Temple and Schur bounds for Cu₄Fe₂ as a strip of 4 edge-sharing triangles

Sites 1, 6 are Fe³⁺ (s = 5/2); sites 2, 3, 4, 5 are Cu²⁺ (s = 1/2). H = Σ J Sᵢ·Sⱼ over 9 bonds (model values, cm⁻¹):
J = 40 on 1–2, 1–3, 3–4, 4–6
J = 36 on 5–6
J = 20 on 2–3, 4–5
J = 11 on 2–4
J = 10 on 3–5
Bound E(S), the lowest energy of total spin S, and find the ground state's spin.

Bounds are rounded outwards (lower ones down, upper ones up), and the squared elements w and the terms of Schur's sum are rounded up. Errors and differences come from the printed numbers.

With S(…) summing spins, H is H₀ = 20 S₂·S₃ + 40 S₁·S(2,3) + 40 S₄·S₆ + 36 S(4,6)·S₅ plus V = 11 S₂·S₄ + 40 S₃·S₄ + 10 S₃·S₅ − 16 S₄·S₅. If S(2,3), S(1,2,3), S(4,6) and S(4,5,6) have spins a, b, c and d, H₀ has Kambe's levels ε = −10 a(a+1) + 20 b(b+1) + 2 c(c+1) + 18 d(d+1) − 393.5. Piece by piece,
  10 S₃·S(4,5) ≥ −10×(1/2)×(1 + 1) = −10
  11 S₄·S(2,3) ≥ −11×(1/2)×(1 + 1) = −11
  19 S₃·S₄ ≥ −19×(1/2)×(1/2 + 1) = −14.25
  −16 S₄·S₅ ≥ −16×(1/2)×(1/2) = −4
Pairs in several pieces get their full J: 19 + 11 + 10 = 40 on 3–4. So V ≥ −10 − 11 − 14.25 − 4 = −39.25.

By Weyl, a sector's nth level is at least its nth ε − 39.25; ρ is this bound for n = 2. Its first Kambe state has ⟨H⟩ = η ≥ E, where each bond of V adds J × projection factors × the dot product of the groups it joins. V's squared elements w to other states follow from 6j symbols, and only nonzero ones are listed. Temple gives E ≥ η − Σw/(ρ − η) if η < ρ. The Schur complement gives E ≥ L if L < ρ and Σ w/(ε − 39.25 − L) ≤ η − L.

S = 0, 6 multiplets: (a, b, c, d) = (1, 3/2, 2, 3/2) at ε = −259, (1, 5/2, 2, 5/2) at −69, (1, 5/2, 3, 5/2) at −57, (0, 5/2, 2, 5/2) at −49, …
  η = −259 + 11×(−1/5)×(−1/5)×(−15/4) + 40×(−1/5)×(−1/5)×(−15/4) + 10×(−1/5)×(−1/5)×(−15/4) − 16×(−1/6)×(−3/2) = −272.15, and ρ = −108.25.
  To (1, 5/2, 2, 5/2) at −69: w = (11 + 40 + 6×10)²×7/1800 = 47.915
  To (1, 5/2, 3, 5/2) at −57: w = (11 + 40)²×49/360 < 354.1
  To (0, 5/2, 2, 5/2) at −49: w = (11 − 40 − 6×10)²×1/360 < 22.01
  To (0, 5/2, 3, 5/2) at −37: w = (11 − 40)²×7/72 < 81.77
  Temple: E ≥ −272.15 − 505.795/163.9 ≥ −275.24.
  Schur: L = −274.95 works, as 47.915/166.7 + 354.1/178.7 + 22.01/186.7 + 81.77/198.7 ≤ 0.288 + 1.982 + 0.118 + 0.412 = 2.8 ≤ 2.8.

S = 1, 14 multiplets: (a, b, c, d) = (1, 3/2, 2, 3/2) at ε = −259, (1, 3/2, 2, 5/2) at −169, (1, 5/2, 2, 3/2) at −159, (1, 3/2, 3, 5/2) at −157, …
  η = −259 + 11×(−1/5)×(−1/5)×(−11/4) + 40×(−1/5)×(−1/5)×(−11/4) + 10×(−1/5)×(−1/5)×(−11/4) − 16×(−1/6)×(−3/2) = −269.71, and ρ = −208.25.
  To (1, 3/2, 2, 5/2) at −169: w = (11 + 40 + 6×10)²×1/2500 = 4.9284
  To (1, 5/2, 2, 3/2) at −159: w = (11 + 40 + 10)²×21/2500 < 31.257
  To (1, 3/2, 3, 5/2) at −157: w = (11 + 40)²×7/500 = 36.414
  To (0, 5/2, 2, 3/2) at −139: w = (11 − 40 − 10)²×3/500 = 9.126
  To (1, 5/2, 2, 5/2) at −69: w = (11 + 40 + 6×10)²×49/15000 < 40.249
  To (1, 5/2, 3, 5/2) at −57: w = (11 + 40)²×343/3000 < 297.39
  To (0, 5/2, 2, 5/2) at −49: w = (11 − 40 − 6×10)²×7/3000 < 18.483
  To (0, 5/2, 3, 5/2) at −37: w = (11 − 40)²×49/600 < 68.682
  Temple: E ≥ −269.71 − 506.5294/61.46 ≥ −277.96.
  Schur: L = −273.15 works, as 4.9284/64.9 + 31.257/74.9 + 36.414/76.9 + 9.126/94.9 + 40.249/164.9 + 297.39/176.9 + 18.483/184.9 + 68.682/196.9 ≤ 0.076 + 0.4174 + 0.4736 + 0.0962 + 0.2441 + 1.6812 + 0.1 + 0.3489 = 3.4374 ≤ 3.44.

S = 2, 16 multiplets: (a, b, c, d) = (1, 3/2, 2, 3/2) at ε = −259, (1, 3/2, 2, 5/2) at −169, (1, 5/2, 2, 3/2) at −159, (1, 3/2, 3, 5/2) at −157, …
  η = −259 + 11×(−1/5)×(−1/5)×(−3/4) + 40×(−1/5)×(−1/5)×(−3/4) + 10×(−1/5)×(−1/5)×(−3/4) − 16×(−1/6)×(−3/2) = −264.83, and ρ = −208.25.
  To (1, 3/2, 2, 5/2) at −169: w = (11 + 40 + 6×10)²×7/7500 = 11.4996
  To (1, 5/2, 2, 3/2) at −159: w = (11 + 40 + 10)²×49/2500 = 72.9316
  To (1, 3/2, 3, 5/2) at −157: w = (11 + 40)²×49/1500 = 84.966
  To (0, 5/2, 2, 3/2) at −139: w = (11 − 40 − 10)²×7/500 = 21.294
  To (1, 5/2, 2, 5/2) at −69: w = (11 + 40 + 6×10)²×49/22500 = 26.8324
  To (1, 5/2, 3, 5/2) at −57: w = (11 + 40)²×343/4500 = 198.254
  To (0, 5/2, 2, 5/2) at −49: w = (11 − 40 − 6×10)²×7/4500 < 12.3216
  To (0, 5/2, 3, 5/2) at −37: w = (11 − 40)²×49/900 < 45.7878
  Temple: E ≥ −264.83 − 473.887/56.58 ≥ −273.21.
  Schur: L = −269.07 works, as 11.4996/60.82 + 72.9316/70.82 + 84.966/72.82 + 21.294/90.82 + 26.8324/160.82 + 198.254/172.82 + 12.3216/180.82 + 45.7878/192.82 ≤ 0.18908 + 1.02982 + 1.1668 + 0.23447 + 0.16685 + 1.14718 + 0.06815 + 0.23747 = 4.23982 ≤ 4.24.

S = 3, 16 multiplets: (a, b, c, d) = (1, 3/2, 2, 3/2) at ε = −259, (1, 3/2, 2, 5/2) at −169, (1, 5/2, 2, 3/2) at −159, (1, 3/2, 3, 5/2) at −157, …
  η = −259 + 11×(−1/5)×(−1/5)×(9/4) + 40×(−1/5)×(−1/5)×(9/4) + 10×(−1/5)×(−1/5)×(9/4) − 16×(−1/6)×(−3/2) = −257.51, and ρ = −208.25.
  To (1, 3/2, 2, 5/2) at −169: w = (11 + 40 + 6×10)²×2/1875 < 13.143
  To (1, 5/2, 2, 3/2) at −159: w = (11 + 40 + 10)²×14/625 < 83.351
  To (1, 3/2, 3, 5/2) at −157: w = (11 + 40)²×14/375 = 97.104
  To (0, 5/2, 2, 3/2) at −139: w = (11 − 40 − 10)²×2/125 = 24.336
  To (1, 5/2, 2, 5/2) at −69: w = (11 + 40 + 6×10)²×7/7500 < 11.5
  To (1, 5/2, 3, 5/2) at −57: w = (11 + 40)²×49/1500 = 84.966
  To (0, 5/2, 2, 5/2) at −49: w = (11 − 40 − 6×10)²×1/1500 < 5.2807
  To (0, 5/2, 3, 5/2) at −37: w = (11 − 40)²×7/300 < 19.624
  Temple: E ≥ −257.51 − 339.3047/49.26 ≥ −264.40.
  Schur: L = −261.58 works, as 13.143/53.33 + 83.351/63.33 + 97.104/65.33 + 24.336/83.33 + 11.5/153.33 + 84.966/165.33 + 5.2807/173.33 + 19.624/185.33 ≤ 0.2465 + 1.3162 + 1.4864 + 0.2921 + 0.0751 + 0.514 + 0.0305 + 0.1059 = 4.0667 ≤ 4.07.

Diagonalization certifies −274.55199 ≤ E(0) ≤ −274.55198. Errors from that upper end, relative to η − E ≈ −272.15 + 274.55198 = 2.40198, with Schur and Ritz keeping the lowest Kambe states exactly:
  Weyl: ≥ −298.25 (987%)
  Temple: ≥ −275.24 (29%)
  1 state: ≥ −274.95 (17%), ≤ −272.15 (100%)
  2 states: ≥ −274.97 (17%), ≤ −272.37 (91%)
  3 states: ≥ −274.648 (4.0%), ≤ −274.05 (21%)
  5 states: ≥ −274.55200 (<0.01%), ≤ −274.55177 (<0.01%)
Schur's bound holds at every size, but need not rise with it.

For other spins Weyl gives E(4) ≥ −208.25 from (1, 3/2, 2, 5/2), E(5) ≥ −108.25 from (1, 5/2, 2, 5/2), E(6) ≥ 29.75 from (1, 5/2, 3, 7/2), and no less for the rest. So S = 0 is lowest, by between −273.15 + 274.55198 = 1.40198 and −269.71 + 274.55199 = 4.84199 cm⁻¹.